A Delsarte–Yudin test of orthogonal simplices with 3 and 5 vertices as a ground state of exp(−2r)/r on S⁵

N = 8 classical particles lie on the unit sphere in ℝ⁶, and r is the chord between two. The energy E sums exp(−2r)/r over all 28 pairs, and E₀ is its minimum. The candidate is the vertices of regular simplices of 3 and 5 points, centred at 0 in mutually orthogonal subspaces.

Bounds are rounded outwards (lower ones down, upper ones up). Unlike other decimals, differences from a bound (also as percentages) use its printed value, and shares of the slack are rounded so that they add up.

The simplices contain 3 pairs with inner product −1/2 and 10 pairs with inner product −1/4, and the other 15 pairs are orthogonal.

Write exp(−2r)/r as f(t), with t = x·y = 1 − r²/2. The zonal polynomials of S⁵ are P₁ = t, P₂ = (6t² − 1)/5, P₃ = (8t³ − 3t)/5, P₄ = (80t⁴ − 48t² + 3)/35, P₅ = (24t⁵ − 20t³ + 3t)/7, … Decimals are calculated from unrounded values, and then rounded.
t | partners n (mean) | f | P₂ | P₃ | P₄ | P₅
−1/2 | 3/4 | 0.0180717 | 1/10 | 1/10 | −4/35 | 1/28
−1/4 | 5/2 | 0.0267713 | −1/8 | 1/8 | 1/112 | −59/896
0 | 15/4 | 0.0417941 | −1/5 | 0 | 3/35 | 0
So E/N = ½ Σ n f = 0.118605. The candidate's structure factors S_k = 1 + Σ n P_k are S₁ = 0, S₂ = 1/80, S₃ = 111/80, S₄ = 1409/1120, S₅ = 1545/1792, so it's a 1-design. Any configuration's S_k are sums of squares, and for h = Σ c_k P_k,
2E/N = 8c₀ − h(1) + Σ n (f − h) + Σ_(k≥1) c_k S_k.
A bound needs h ≤ f and c₁, c₂, … ≥ 0.

Interpolating f at its own −1/2, −1/2, −1/4, −1/4, 0, 0 gives Newton coefficients 0.0180717, 0.0268913, 0.031629, 0.0298573, 0.0322156, 0.0328537, and h = 0.0637686 + 0.125491 P₁ + 0.125153 P₂ + 0.0826578 P₃ + 0.0356546 P₄ + 0.00958234 P₅. It proves E₀/N ≥ 0.03392, and misses the candidate by (c₂S₂ + c₃S₃ + c₄S₄ + c₅S₅)/2 ≈ 0.0847.

In an ideal 2-design, the 7 partners would have Σt = −1, Σt² = 1/3. Radau quadrature puts them at −1 and the root of 9t + 1, with weights 0.25, 6.75. The divided differences of f at −1, −1/9, −1/9 are
order 0: 0.00915782, 0.0340244, 0.0340244
order 1: 0.0279749, 0.0609595
order 2: 0.0371077
Newton's products expand as
t + 1 = 1 + P₁
(t + 1)(t + 1/9) = 5/18 + (10/9) P₁ + (5/6) P₂
So h = 0.0474404 + 0.0692056 P₁ + 0.0309231 P₂. The slack f − h = (t + 1)(t + 1/9)² f⁽³⁾(ξ)/6 is nonnegative, like every derivative of f. Hence E₀/N ≥ (8c₀ − h(1))/2 ≈ (8 × 0.0474404 − 0.147569)/2, and
0.11597 ≤ E₀/N ≤ 0.11861.

These bounds differ by 0.00264, which is 2.2% of the upper bound. Of the slack, 30.6% comes from t = −1/2, 23.7% from t = −1/4, 38.4% from t = 0 and 7.3% from S₂. The candidate is not a ground state: numerical descent reaches a verified E/N ≤ 0.11845, which is below the candidate's E/N by 0.00016, or 6.1% of the gap. So 0.11597 ≤ E₀/N ≤ 0.11845.

Lower degrees give 0.1125 (degree 1, contacts at −0.143).